Closed-form bounds for a benzenoid C₃₄H₂₀ hydrocarbon of eight rings in the Hubbard model

The molecule is C₃₄H₂₀, with the SMILES c1ccc2cc3c(ccc4c5ccc6cc7ccccc7cc6c5c5ccccc5c34)cc2c1. Its 34 carbons, numbered in that order, have one π orbital each, and the 41 bonds are 1–2–…–31, 32–33–34, 1–34, 4–33, 6–31, 7–32, 10–31, 11–24, 14–23, 16–21 and 25–30. The Hamiltonian is H = −t Σ hᵢⱼ + U Σ nᵢ↑nᵢ↓, where hᵢⱼ = Σσ (c†ᵢσ cⱼσ + h.c.) hops along a bond. Here t = 1 and U = 1, so energies are in units of t.

We bracket E₀, the lowest energy of this finite lattice model with 34 π electrons, from the bond graph and its spectrum. Working figures are rounded, while bounds come from interval arithmetic.

Bounds are rounded outwards (lower ones down, upper ones up), and working figures to the nearest. Gaps and percentages come from the printed bounds.

The graph is bipartite, with the 17 atoms 1, 3, 5, 7, 9, 11, 13, 15, 17, 19, 21, 23, 25, 27, 29, 31 and 33 on one sublattice and 17 on the other, so by Lieb's theorem the ground state has spin 0. Its adjacency matrix A has no zero eigenvalues, and the eigenvalues are ±x, where y = x² solves y¹⁷ − 41y¹⁶ + 758y¹⁵ − … − 1681 = 0. So x = 2.61719, 2.41510, 2.26601, 1.98584, 1.97594, 1.63980, 1.47945, 1.44990, 1.34301, 1.21845, 1.16846, 1.11380, 0.92507, 0.80608, 0.79021, 0.41665 and 0.39668. Dropping the repulsion gives E₀ ≥ −2Σx ≥ −48.016.

At half filling the repulsion equals 0.5Σ(nᵢ − 1)². Shared equally among each atom's bonds, it leaves 41 dimers, whose lowest states are singlets at w/2 − √(w²/4 + 4), with w the mean of 1/degree over the two ends.

degrees | bonds | w | energy ≥
2 and 2 | 11 | 1/2 | −1.7656
2 and 3 | 18 | 5/12 | −1.8025
3 and 3 | 12 | 1/3 | −1.8403

These add up to −73.9502, worse than dropping the repulsion. Give each atom all of its repulsion and half of each hop. Its d neighbours act as one orbital with hopping √d/2, so that star's lowest energy is 0.25 − √(0.0625 + d). With 20 of degree 2 and 14 of degree 3, E₀ ≥ −20×1.1862 − 14×1.5000 = −44.7240.

Langer and Mattis's bound splits H − 8.5 by spin, into two copies of Tσ + 0.25Σsᵢ(nᵢσ − ½), where Tσ is one spin's hopping and sᵢ = 2nᵢ,−σ − 1 = ±1 is conserved. With s the diagonal matrix of those signs, each is at least −½tr√(A² + 0.0625 − 0.25(As + sA)). Changing sign on one sublattice reverses only the last term, so by concavity it can be dropped:
E₀ ≥ 8.5 − tr√(A² + 0.0625) ≈ 8.5 − 2(2.6291 + 2.4280 + 2.2798 + 2.0015 + 1.9917 + 1.6587 + 1.5004 + 1.4713 + 1.3661 + 1.2438 + 1.1949 + 1.1415 + 0.9583 + 0.8440 + 0.8288 + 0.4859 + 0.4689) = −40.4854, and the certified bound is E₀ ≥ −40.486.

From above, the free determinant has double occupancy 1/4 on each atom, so E₀ ≤ 8.5 − 2Σx ≤ −39.515.

The free determinant Φ can also be mixed with Σ(nᵢ↑ − ½)(nᵢ↓ − ½)Φ. Φ's bond orders pᵢⱼ = (sign A)ᵢⱼ are 0.590 (1–2), 0.734 (1–34), 0.733 (2–3), 0.541 (3–4), 0.593 (4–5), 0.491 (4–33), 0.630 (5–6), 0.492 (6–7), 0.478 (6–31), 0.511 (7–8), 0.619 (7–32), 0.761 (8–9), 0.527 (9–10), 0.462 (10–11), 0.596 (10–31), 0.596 (15–16), 0.540 (16–17), 0.472 (24–25), 0.585 (25–26), 0.540 (25–30), 0.702 (26–27) and 0.623 (27–28) up to symmetry. Before rounding, they have Σp⁴ = 5.6649 over all pairs and Σp³ = 8.7959 over bonds. By Wick's theorem the new state has norm² v = (34 + 2×5.6649)/16 = 2.8331, and lies (48.0153 + 2×8.7959)/(4v) = 5.7893 above Φ. This two-state mixture has about −39.5153 + 2.89465 − √(2.89465² + v), and gives E₀ ≤ −39.969.

With the two-state mixture, −40.486 ≤ E₀ ≤ −39.969, a gap of 1.3% of that state's binding energy from separate atoms. The ground state is also a trial state at any other U′, with energy E₀ + (U′ − 1)D, where D = Σ⟨nᵢ↑nᵢ↓⟩. Langer and Mattis's bound is −48.016 at U′ = 0 and −34.627 at U′ = 2, so (−34.627 + 39.969)/1 ≤ D ≤ (−39.969 + 48.016)/1. The mean double occupancy D/34 therefore lies between 0.157 and 0.237.